Sums of squares for a spin-½ chain with XIX, XIZ, ZZZ and X terms

Each site n ∈ ℤ has a spin ½, with Pauli matrices Xₙ, Yₙ, Zₙ, and

H = Σₙ [−XₙXₙ₊₂ − 1.5 XₙZₙ₊₂ − ZₙZₙ₊₁Zₙ₊₂ − 0.25 Xₙ].

Bound the ground-state energy per site, e, by writing H as a constant plus squares.

Bounds are rounded outwards (lower ones down, upper ones up), but values after ≈ are rounded to the nearest. Gaps come from the printed numbers.

Term by term, e ≥ −3.75. Anticommuting terms do better, with a term shared among its translates where that helps: (−0.75X₁Z₃ − Z₁Z₂Z₃ − X₃X₅ − 0.75X₃Z₅)² = 3.125, which leaves −0.25X₁, so e ≥ −√3.125 − 0.25 ≥ −2.018.

A square A†A has a nonnegative mean, and a Pauli string's lies in [−1, 1]. Write ≃ for equality once summed over translates.
A = 4 − X₃ − 2X₁Z₃ − 2X₃X₅ − X₃Z₅ − 2Z₁Z₂Z₃ has A†A = 30 − 8X₃ + 4X₅ + 2Z₅ − 16X₁Z₃ − 16X₃X₅ − 8X₃Z₅ − 16Z₁Z₂Z₃ ≃ 30 − 4X₁ + 2Z₁ − 16X₁X₃ − 24X₁Z₃ − 16Z₁Z₂Z₃.
The summand of H is then ≃ 0.0625 A†A − 1.875 − 0.125 Z₁, so e ≥ −1.875 − 0.125 = −2.

A better choice:
B = 12 − 5X₁Z₃ − 7X₃X₅ − 5X₃Z₅ − 6Z₁Z₂Z₃ has B†B = 279 − 120X₁Z₃ − 168X₃X₅ − 120X₃Z₅ − 144Z₁Z₂Z₃ ≃ 279 − 168X₁X₃ − 240X₁Z₃ − 144Z₁Z₂Z₃.
C = 12 − 8X₃ − 5X₁Z₃ − 2X₃X₅ − 6Z₁Z₂Z₃ has C†C = 273 − 192X₃ + 32X₅ − 120X₁Z₃ − 48X₃X₅ − 144Z₁Z₂Z₃ ≃ 273 − 160X₁ − 48X₁X₃ − 120X₁Z₃ − 144Z₁Z₂Z₃.
The summand of H is then ≃ (1/180) B†B + (1/720) C†C − 463/240 − (1/36) X₁, so e ≥ −463/240 − 1/36 = −1409/720 ≈ −1.9569.

Matrix-product states of bond dimension χ give e ≤ −1.8351 (χ = 2), −1.8413 (χ = 4) and −1.8416 (χ = 8 to 32). From its unrounded means, the best has ⟨B†B⟩ = 15.7 and ⟨C†C⟩ = 15. With their weights these contribute 0.087 + 0.021 = 0.108 to its excess of about 0.115 over −1409/720, and the leftover strings the rest. The best product state found has −1.7835, which puts the correlation energy at about 0.0581. Gaps to −1.8416 below are fractions of that.

A semidefinite program finds the best squares built from all strings, of limited length, in a window of sites, with leftover terms of H bounded by their size:

most factors | most sites spanned | window | strings | e ≥ | gap | time
1 | 1 | 4 | 13 | −2.860 | 18× | 0.02 s
1 | 1 | 12 | 37 | −2.842 | 17× | 0.04 s
2 | 2 | 4 | 40 | −2.077 | 405% | 0.04 s
2 | 2 | 10 | 112 | −2.065 | 385% | 0.4 s
2 | 3 | 6 | 100 | −1.856 | 25% | 0.3 s
3 | 3 | 4 | 112 | −2.034 | 331% | 0.2 s
3 | 3 | 6 | 208 | −1.8445 | 5.0% | 3 s
2 | 3 | 10 | 184 | −1.853 | 20% | 3 s

So −1.8445 ≤ e ≤ −1.8416. The lower bound comes from the row (3, 3, 6), by a separate certificate that is not printed. The row (2, 3, 6) falls from −1.856 to −1.917 when the squares may not use Zₙ anywhere, −1.885 without YₙZₙ₊₂, −1.881 without Xₙ, −1.880 without YₙXₙ₊₂, −1.875 without ZₙZₙ₊₁, −1.863 without ZₙZₙ₊₂, −1.863 without Yₙ and −1.860 without XₙZₙ₊₁. Other strings, which it uses no more than these, were not tested.

uncertified mean | best row's optimum | trial state
XₙXₙ₊₂ | 0.587 | 0.585
XₙZₙ₊₂ | 0.468 | 0.470
ZₙZₙ₊₁Zₙ₊₂ | 0.370 | 0.364
Xₙ | 0.744 | 0.755